Bazley's bounds for two particles on a 3-sphere, with inverse-quartic repulsion

Two spin-½ fermions on the surface of a 3-sphere in ℝ⁴ have H = −½(∇₁² + ∇₂²) + V, with V = 50/r⁴ along the chord r, for unit radius. E is the lowest level of symmetry ¹Fᵉ, whose states are functions of r times (ζ₁z₂ − ζ₂z₁)(ζ₁² − ζ₂²), with ζ = x + iy.

Bounds are rounded outwards (lower ones down, upper ones up); a tiny safety margin can shift even round values. Gaps come from the printed numbers.

Write the state as f(r) times the free state with orbital momenta 1 and 3. On f, H = 9 + K + V, and means ⟨…⟩ have the weight r⁶(4 − r²)^(5/2) on [0, 2]. Here Krᵏ = ¼k(k + 12) rᵏ − k(k + 5) rᵏ⁻², so Kr² = −14 + 7r². ⟨Krᵏ⟩ = 0 gives ⟨r⁻⁴⟩ = 1/2, ⟨r⁻²⟩ = 3/5, ⟨r²⟩ = 2, ⟨r⁴⟩ = 9/2, ⟨r⁶⟩ = 11 and ⟨r⁸⟩ = 143/5.

K has eigenfunctions f₀ = 1 and f₁ = 1 − (1/2)r², at 0 and 7, and ⟨f₁²⟩ = ⟨1 − r² + (1/4)r⁴⟩ = 1 − 2 + 9/8 = 1/8. If P projects on the first n, Schwarz's inequality gives Bazley's V ≥ P(PV⁻¹P)⁻¹P. K plus this smaller operator is an n × n matrix with all other levels untouched, so its levels are lower bounds. V⁻¹ = r⁴/50 needs
⟨f₀|r⁴|f₀⟩ = ⟨r⁴⟩ = 9/2
⟨f₀|r⁴|f₁⟩ = ⟨r⁴ − (1/2)r⁶⟩ = 9/2 − 11/2 = −1
⟨f₁|r⁴|f₁⟩ = ⟨r⁴ − r⁶ + (1/4)r⁸⟩ = 9/2 − 11 + 143/20 = 13/20.
Normalized, V⁻¹ ≈ [[0.09000, −0.05657], [−0.05657, 0.1040]], which is inverted before rounding.
n = 1 gives the level 50/(9/2) ≈ 11.111, but f₁ stays at 7, so only E − 9 ≥ 7.
For n = 2, inverting and adding K gives [[16.883, 9.183], [9.183, 21.610]], with lowest eigenvalue 19.2465 − √(2.3635² + 9.183²) ≈ 9.764 < 16, so E − 9 ≥ 9.764.

From above, ⟨1/r⁴ − (1/2)/r²⟩ = 1/2 − 3/10 = 1/5 and ⟨1/r⁴ − 1/r² + 1/4⟩ = 1/2 − 3/5 + 1/4 = 3/20 give the Ritz matrix [[25.000, 28.284], [28.284, 67.000]], with lowest eigenvalue 46 − √(21² + 28.284²) ≈ 10.772. Here are the bounds on E − 9, with gaps relative to V's shift of this level, about 9.93.
n | lower | upper | gap
1 | 7.000 | 25.001 | 181%
2 | 9.764 | 10.773 | 10%
4 | 9.9257 | 9.9273 | 0.016%
8 | 9.9259564 | 9.9259598 | 3.4×10⁻⁵%
16 | 9.9259587246 | 9.9259587257 | 1.1×10⁻⁸%
Altogether 18.9259587246 ≤ E ≤ 18.9259587257.